Bottom of the lowest band, from local energies, in a body-centred orthorhombic lattice with space group Ima2

A particle in the infinite continuum has H = −∇² + V, where

V = 0.5 C₁ − 0.4 C₂ − 0.3 C₃
C₁ = sin x sin y
C₂ = cos y sin z
C₃ = cos 2x cos y cos z

The coordinates are the phases bᵢ·r of the conventional cell's reciprocal basis, so ∇² = ∂x² + 1.5∂y² + 2∂z², with energies in units of ħ²b₁²/2m. Reciprocal vectors G = (h, j, l) have integer entries with h + j + l even, and |G|² = h² + 1.5j² + 2l². Bound the least energy E₀, which is measured from V's mean.

Bounds are rounded outwards (lower ones down, upper ones up). Percentages come from the printed numbers.

Term by term V ≥ −(0.5×1 + 0.4×1 + 0.3×1) = −1.2, and subdividing the cell proves V ≥ v = −0.708. To improve on E₀ ≥ −0.708, write H = (∇ + ∇S)†·(∇ + ∇S) + ε, with S real and periodic. Here ε = V + ∇²S − |∇S|² is the local energy of exp(−S). The first term is nonnegative and annihilates exp(−S), so min ε ≤ E₀ ≤ max ε (Barta).

Build S from C₁, C₂ and C₃. Each symmetrized wave C below has −∇²C = tC, so its coefficient in ∇Cᵢ·∇Cⱼ is that in CᵢCⱼ times (tᵢ + tⱼ − t)/2.

wave | t | size at most
C₁ | 2.5 | 1
C₂ | 3.5 | 1
C₃ | 7.5 | 1
C₄ = cos 2x | 4 | 1
C₅ = cos 2y | 6 | 1
C₆ = cos 2z | 8 | 1
C₇ = sin x sin 2y cos z | 9 | 1
C₈ = sin x sin 2y sin z | 9 | 1
C₉ = cos 2x cos 2y | 10 | 1
C₁₀ = cos 2x sin 2z | 12 | 1
C₁₁ = cos 2y cos 2z | 14 | 1
C₁₂ = cos 4x | 16 | 1
C₁₃ = sin 3x sin 2y cos z | 17 | 1
C₁₄ = cos 2x cos 2y sin 2z | 18 | 1
C₁₅ = cos 4x cos 2y | 22 | 1
C₁₆ = cos 4x cos 2z | 24 | 1
C₁₇ = cos 4x cos 2y cos 2z | 30 | 1

C₁² = 1/4 − (1/4) C₄ − (1/4) C₅ + (1/4) C₉, so |∇C₁|² = 5/8 − (1/8) C₄ + (1/8) C₅ − (5/8) C₉
C₁C₂ = (1/2) C₈, so ∇C₁·∇C₂ = −(3/4) C₈
C₁C₃ = −(1/4) C₇ + (1/4) C₁₃, so ∇C₁·∇C₃ = −(1/8) C₇ − (7/8) C₁₃
C₂² = 1/4 + (1/4) C₅ − (1/4) C₆ − (1/4) C₁₁, so |∇C₂|² = 7/8 + (1/8) C₅ + (1/8) C₆ + (7/8) C₁₁
C₂C₃ = (1/4) C₁₀ + (1/4) C₁₄, so ∇C₂·∇C₃ = −(1/8) C₁₀ − (7/8) C₁₄
C₃² = 1/8 + (1/8) C₅ + (1/8) C₆ + (1/8) C₁₁ + (1/8) C₁₂ + (1/8) C₁₅ + (1/8) C₁₆ + (1/8) C₁₇, so |∇C₃|² = 15/16 + (9/16) C₅ + (7/16) C₆ + (1/16) C₁₁ − (1/16) C₁₂ − (7/16) C₁₅ − (9/16) C₁₆ − (15/16) C₁₇

For S = s₁C₁ + s₂C₂ + s₃C₃, ε has mean −0.625 s₁² − 0.875 s₂² − 0.9375 s₃², and its terms include C₁ times 0.5 − 2.5 s₁, C₂ times −0.4 − 3.5 s₂ and C₃ times −0.3 − 7.5 s₃.

The coefficients 0.2, −4/35 and −0.04 would make ∇²S cancel V. Tuned for a term-by-term estimate, S = 0.2 C₁ − 0.11 C₂ − 0.04 C₃ gives
ε = −0.0370875 − 0.015 C₂ + 0.005 C₄ − 0.0074125 C₅ − 0.0022125 C₆ − 0.002 C₇ − 0.033 C₈ + 0.025 C₉ + 0.0011 C₁₀ − 0.0106875 C₁₁ + 0.0001 C₁₂ − 0.014 C₁₃ + 0.0077 C₁₄ + 0.0007 C₁₅ + 0.0009 C₁₆ + 0.0015 C₁₇.
The waves add up to at most 0.12632 in size, so E₀ ≥ −0.1635.

Tuned for the true minimum, S = 0.19 C₁ − 0.11 C₂ − 0.039 C₃ gives
ε = −0.0345759375 + 0.025 C₁ − 0.015 C₂ − 0.0075 C₃ + 0.0045125 C₄ − 0.0068805625 C₅ − 0.0021779375 C₆ − 0.0018525 C₇ − 0.03135 C₈ + 0.0225625 C₉ + 0.0010725 C₁₀ − 0.0106825625 C₁₁ + 0.0000950625 C₁₂ − 0.0129675 C₁₃ + 0.0075075 C₁₄ + 0.0006654375 C₁₅ + 0.0008555625 C₁₆ + 0.0014259375 C₁₇.
At (π/2, 0, π), ε ≈ −0.0859, and subdivision proves −0.0861 ≤ ε ≤ 0.031 everywhere.

Since min ε is concave in S, it can be maximized numerically, and then proved by subdivision. The listed waves join S in order of their terms' sizes in the last ε above. The shortfall is measured from the upper end of −0.0376160 ≤ E₀ ≤ −0.0376159, which Ritz's method and a Schur complement give in 516 fully symmetric functions (the ground state is positive, so it has that symmetry).

waves in S | rounded coefficients of C₁, C₂, C₃ | E₀ ≥ | relative shortfall | time
C₁, C₂ and C₃ | 0.18, −0.11, −0.039 | −0.0831 | 121% | 69 ms
+ C₈, C₉ | 0.20, −0.11, −0.040 | −0.0652 | 73% | 0.2 s
+ C₁₁, C₁₃, C₁₄ | 0.20, −0.11, −0.040 | −0.0490 | 30% | 0.2 s
+ C₄, C₅, C₆, C₇, C₁₇ | 0.20, −0.11, −0.040 | −0.0410 | 9.0% | 2.4 s
+ C₁₀, C₁₂, C₁₅, C₁₆ | 0.20, −0.11, −0.040 | −0.0403 | 7.1% | 0.5 s
+ 17 more from the previous row's ε | 0.20, −0.11, −0.040 | −0.03821 | 1.6% | 0.9 s

Second-order perturbation theory gives −0.5²×(1/4)/2.5 − 0.4²×(1/4)/3.5 − 0.3²×(1/8)/7.5 ≈ −0.037929, which is provably too low, by about 0.83% of |E₀|.

Scale V by λ, and compare the first row's bound and relative shortfall with those of the Schur complement on the 8 functions of least t, which lowers λV among the rest to a floor proved afresh for each λ. Barta's bounds use the unrounded coefficients.

λ | E₀ at most | floor of λV | rounded coefficients in S | Barta | Schur
0.25 | −0.0023692926 | −0.177 | 0.050, −0.028, −0.0100 | −0.00557 (135%) | −0.0023693004 (0.00033%)
1 | −0.0376159 | −0.708 | 0.18, −0.11, −0.039 | −0.0831 (121%) | −0.0376240 (0.022%)
4 | −0.5435 | −2.83 | 0.54, −0.35, −0.14 | −0.902 (66%) | −0.5503 (1.3%)
16 | −5.07 | −11.4 | 1.2, −0.87, −0.42 | −6.30 (24%) | −6.67 (32%)

Barta's bound is the higher only at λ = 16.